Bounds on the charge gap of a C₁₂H₁₀ hydrocarbon with one pentagon and one hexagon in the Hubbard model

The molecule is C₁₂H₁₀, with the SMILES C=C1C=CC(=C2C=CC=C2)C=C1. Its 12 carbons, numbered in that order, have one π orbital each, and the 13 bonds are 1–2–…–10, 11–12, 2–12, 5–11 and 6–10. The Hamiltonian is H = −Σ tᵢⱼhᵢⱼ + U Σ nᵢ↑nᵢ↓, where hᵢⱼ = Σσ (c†ᵢσ cⱼσ + h.c.) hops along a bond. The hopping tᵢⱼ is 1.1 on 1–2, 3–4, 5–6, 7–8, 9–10 and 11–12, and 0.9 on the other bonds, with U = 2.

E(N) is the lowest energy of this finite lattice model with N π electrons and any spin. We bound Δ = E(13) + E(11) − 2E(12), the model's ionization energy less its electron affinity.

Bounds are rounded outwards (lower ones down, upper ones up). Differences and percentages come from the printed numbers.

The Hückel levels are −2.273, −1.934, −1.345, −1.100, −0.738, −0.555, 0.156, 1.073, 1.100, 1.638, 1.762 and 2.215, so 12 free electrons close a shell below a gap of 0.711. Atom by atom, the frontier orbitals are (0.44, 0.22, −0.20, −0.28, 0.07, 0.50, 0.11, −0.35, −0.35, 0.11, −0.28, −0.20) at −0.555 and (0.57, −0.08, −0.34, 0.11, 0.39, −0.24, −0.22, 0.23, 0.23, −0.22, 0.11, −0.34) at 0.156.

energy | N = 11 | N = 12 | N = 13 | second difference
free electrons | −15.335 | −15.890 | −15.734 | 0.711
least interaction energy | 0 | 0 | 2 | 2
best determinant found (upper bounds) | −10.354 | −9.861 | −8.826 | 0.542
Lanczos vector (upper bounds) | −11.133 | −10.744 | −9.534 | 0.821

The Lanczos vectors have spins 1/2, 0 and 1/2. To prove Δ > 0, lower bounds on E(11) and E(13) must add up to more than 2×(−10.744) = −21.488. For each N we minimize ⟨H⟩ over moments for which ⟨A†B⟩ is a positive semidefinite matrix and ⟨A†(Σnᵢ − N)⟩ = 0, averaging over the four permutations of the atoms that preserve H, and verify the dual solution in interval arithmetic. For N = 11 and 13 every multiplet has a member with total Sᶻ = ½, so that is fixed too. Rung 0 draws A and B from 1, cᵢσ, nᵢ, nᵢ↑nᵢ↓, cᵢ↑cᵢ↓ and the spins Sᵢ, and each later rung adds a family, all together with adjoints, spin-rotated images and i ↔ j.

rung | added | most moments | seconds | E(11) ≥ | E(12) ≥ | E(13) ≥ | Δ ≥ | Δ ≤
0 | – | 454 | 0.6 | −15.313 | −15.725 | −13.734 | −7.559 | 10.783
1 | nᵢ↓cᵢ↑ on the 12 atoms | 650 | 1.1 | −11.840 | −11.293 | −10.029 | −0.381 | 1.919
2 | Sᶻᵢcⱼ↑ + S⁻ᵢcⱼ↓ on the 13 bonds | 1374 | 5.7 | −11.450 | −10.974 | −9.752 | 0.286 | 1.281
3 | Sᶻᵢcₖ↑ + S⁻ᵢcₖ↓ on the 17 pairs i, k two bonds apart | 2928 | 37 | −11.340 | −10.859 | −9.666 | 0.482 | 1.051
4 | c†ⱼ↓cᵢ↑cᵢ↓ on the 13 bonds | 4484 | 91 | −11.312 | −10.851 | −9.651 | 0.525 | 1.035

Rung 2 is the first to prove Δ > 0. By the last, 12 electrons are favoured over both 11 and 13 for every chemical potential between −10.744 + 11.312 = 0.568 and −9.651 + 10.744 = 1.093. The last brackets on the three energies are 0.179, 0.107 and 0.117 wide, which makes that on Δ 0.510 wide, or 62% of the trial states' |Δ|.

Rung 3 gives these bounds when it is told less about the sector.

rung 3 with | E(11) ≥ | E(12) ≥ | E(13) ≥ | Δ ≥ | Δ ≤
no condition on Sᶻ | −11.379 | −10.859 | −9.707 | 0.402 | 1.051
only ⟨Σnᵢ⟩ = N | −11.379 | −10.859 | −9.707 | 0.402 | 1.051

These are some of the last rung's uncertified moments, with the symmetry-averaged trial states' in brackets.

moment | N = 11 | N = 12 | N = 13
⟨n₁⟩ | 0.851 (0.791) | 0.961 (0.960) | 1.068 (1.065)
⟨n₂⟩ | 0.915 (0.900) | 0.983 (0.986) | 1.043 (1.037)
⟨n₃⟩ | 0.918 (0.896) | 0.977 (0.975) | 1.039 (1.036)
⟨n₄⟩ | 0.931 (0.914) | 0.989 (0.990) | 1.041 (1.039)
⟨n₅⟩ | 0.874 (0.857) | 0.942 (0.932) | 1.047 (1.043)
⟨n₆⟩ | 0.889 (0.848) | 1.009 (1.012) | 1.149 (1.162)
⟨n₇⟩ | 0.948 (1.022) | 1.052 (1.052) | 1.131 (1.132)
Σ⟨nᵢ↑nᵢ↓⟩ | 1.527 (1.685) | 2.021 (2.105) | 2.619 (2.719)

For other values of U rung 2 gives:

U | E(11) | E(12) | E(13) | Δ ≥ | trial Δ | Δ ≤
1 | [−13.129, −13.022] | [−13.163, −13.086] | [−12.512, −12.441] | 0.531 | 0.709 | 0.863
4 | [−9.159, −8.473] | [−7.894, −7.422] | [−5.330, −4.780] | 0.355 | 1.591 | 2.535
8 | [−6.859, −5.866] | [−4.762, −4.272] | [1.088, 1.951] | 2.773 | 4.629 | 5.609
16 | [−5.169, −4.124] | [−2.534, −2.232] | [10.832, 11.765] | 10.127 | 12.105 | 12.709